Extended Bose–Hubbard model on the cross-linked ladder at filling 1

Each site of the infinite cross-linked ladder (two legs, with both diagonals in every square) holds any number of bosons, n = b†b. A site has 2 leg bonds, 1 rung bond and 2 diagonal bonds.
H = −Σ_leg K_ij − 3 Σ_rung K_ij − 2 Σ_diagonal K_ij + Σ_leg n_i n_j + 3 Σ_rung n_i n_j + 2 Σ_diagonal n_i n_j + Σ u_i, with K_ij = b_i†b_j + h.c. and u = 15n(n − 1).
Bound e, the lowest energy per site at mean density ⟨n⟩ = 1.

Bounds and percentage ranges are rounded outwards (lower ends down, upper ends up). Gaps and other percentages come from the printed numbers.

Anderson's bound writes H as a sum of overlapping cluster Hamiltonians h, each at least its lowest level. A chemical potential handles the density: replacing u by v = u − 8n shifts e by −8. Each h conserves N = Σ n, so small N can be diagonalized (levels at or near the minimum are rounded down, to certified floors). For the tail of large N, h is bounded by a sum of one-site floors, since ±K_ij ≤ n_i + n_j, and n_i n_j ≥ 0.
A leg bond has h = −K₁₂ + n₁n₂ + (1/9)(v₁ + v₂). On |1, 1⟩, |2, 0⟩ (symmetrized) it is [−7/9, −2; −2, 14/9]. For N = 0…3 the lowest levels are 0, −1.889, −1.9266, 0.244. For whole n the floor is (5/3)n² − (32/9)n ≥ 2n − 40/9 on each end, so h ≥ 2N − 80/9, which is at least −0.8889 from N = 4 on.
A rung bond has 3 times the h of a leg bond.
A diagonal bond has 2 times the h of a leg bond.
So e ≥ 8 − 1.9266 + 1/2 × (−5.7798) − 3.8532 ≥ −0.670.

For the star of bonds around a site, let h be 0.64u − 11.38n at the centre, plus the mean of 0.06u − 1.01n − K + n n_centre over its 2 leg neighbours, plus 0.14u − 2.5n − 1.5K + 1.5n n_centre for its rung neighbour, plus the mean of 0.16u − 3.03n − 2K + 2n n_centre over its 2 diagonal neighbours. For N = 0…9 the lowest levels are 0, −11.858, −13.906, −15.08, −15.737, −16.002, −16.013, −15.615, −14.904, −13.896, and none is below −12.567 from there to N = 17. For whole n the floor is 9.6n² − 25.48n ≥ 3n − 18.88 on the centre, 0.45n² − 1.455n ≥ 3n − 11.025 on each of 2 tips, 2.1n² − 6.1n ≥ 3n − 9.8 on one tip and 1.2n² − 3.715n ≥ 3n − 9.345 on each of 2 tips, so h ≥ 3N − 69.42, which is at least −15.42 from N = 18 on. The stars add up to H with u replaced by u − 17.92n, so e ≥ 17.92 − 16.013 ≥ 1.907.

Trial states bound e from above. The best Gutzwiller product of one-site states that was found has probabilities P(0), P(1), … ≈ 0.125, 0.754, 0.118, 0.003, <0.001, … with |⟨b⟩| = 0.76. From its unrounded amplitudes, on-site energy 3.8224, neighbours' interaction 4.5 and hopping −5.2237 give e ≤ 3.099. Products of clusters of 2 sites, holding all the rung bonds, give 2.868. Matrix-product states of bond dimension 2, 4, 8 and 12 give 2.584, 2.385, 2.310 and 2.302.

In the table, a cluster's bonds first have equal weights within a class, each with its share of its ends. Then each u, n, K_ij and n_i n_j gets its own weight. The chemical potential is optimized for every entry. Sectors up to the listed N (lower for a row's smaller clusters) are certified one by one, on symmetric states, which hold the lowest level by Perron–Frobenius. A star's rim is the bonds among its tips. 'With all neighbours' adds every adjacent site, and all bonds among them. A 4-clique is four mutually bonded sites, and also counts as two triangles on one bond. An asterisk means that the tail's floor is reached, so a higher N could do better. Gaps from the reweighted bounds to 2.302 are relative to T = 5.21, the size of the hopping energy in the matrix-product state.
clusters | sites | N ≤ | states in the largest sector | e ≥ (equal) | e ≥ (reweighted) | gap | seconds
bonds | 2, 2, 2 | 24 | 13 | −0.670 | −0.670 | 57% | 0.2
triangles | 3 | 7 | 36 | 0.752 | 0.779 | 29% | 0.1
4-cliques | 4 | 8 | 45 | 1.364 | 1.364 | 18% | 0.04
two triangles on one bond | 4, 4, 4 | 10 | 161 | 1.328 | 1.403 | 17% | 1
stars | 6 | 18 | 10516 | 1.790 | 1.907 | 7.6% | 6
stars with their rims | 6 | 15 | 3936 | 1.830 | 1.934 | 7.1% | 1
triangles with all neighbours | 8 | 19 | 164450 | 1.977 | 2.098* | 3.9% | 75
bonds with all neighbours | 8, 6 | 19 | 164450 | 1.917 | 2.097* | 3.9% | 79

For the triangles with all neighbours, leaving the weights of n, of u or of the bonds unoptimized gives 2.052, 2.010 or 1.978. With all weights free, also making equivalent sites agree on every P(n) up to n = 4 gives 2.101. Thus 2.101 ≤ e ≤ 2.302, and the Gutzwiller bound is too high by 15% to 20% of T.

With the hopping scaled by s, using reweighted stars with their rims:
s | e ≥ | Gutzwiller e ≤ | its largest |⟨b⟩|
1/4 | 4.398 (limited by the tail) | 4.500 | 0
1/2 | 4.014 | 4.500 | 0
3/4 | 3.200 | 4.182 | 0.59
5/4 | 0.355 (limited by the tail) | 1.651 | 0.83
3/2 | −1.407 | 0.003 | 0.87
2 | −5.227 | −3.629 | 0.92
As e is concave in s, the true hopping energy at s = 1 is at least (−1.407 − 2.302)/0.5 = −7.418 and at most (2.302 − 3.2)/0.25 = −3.592.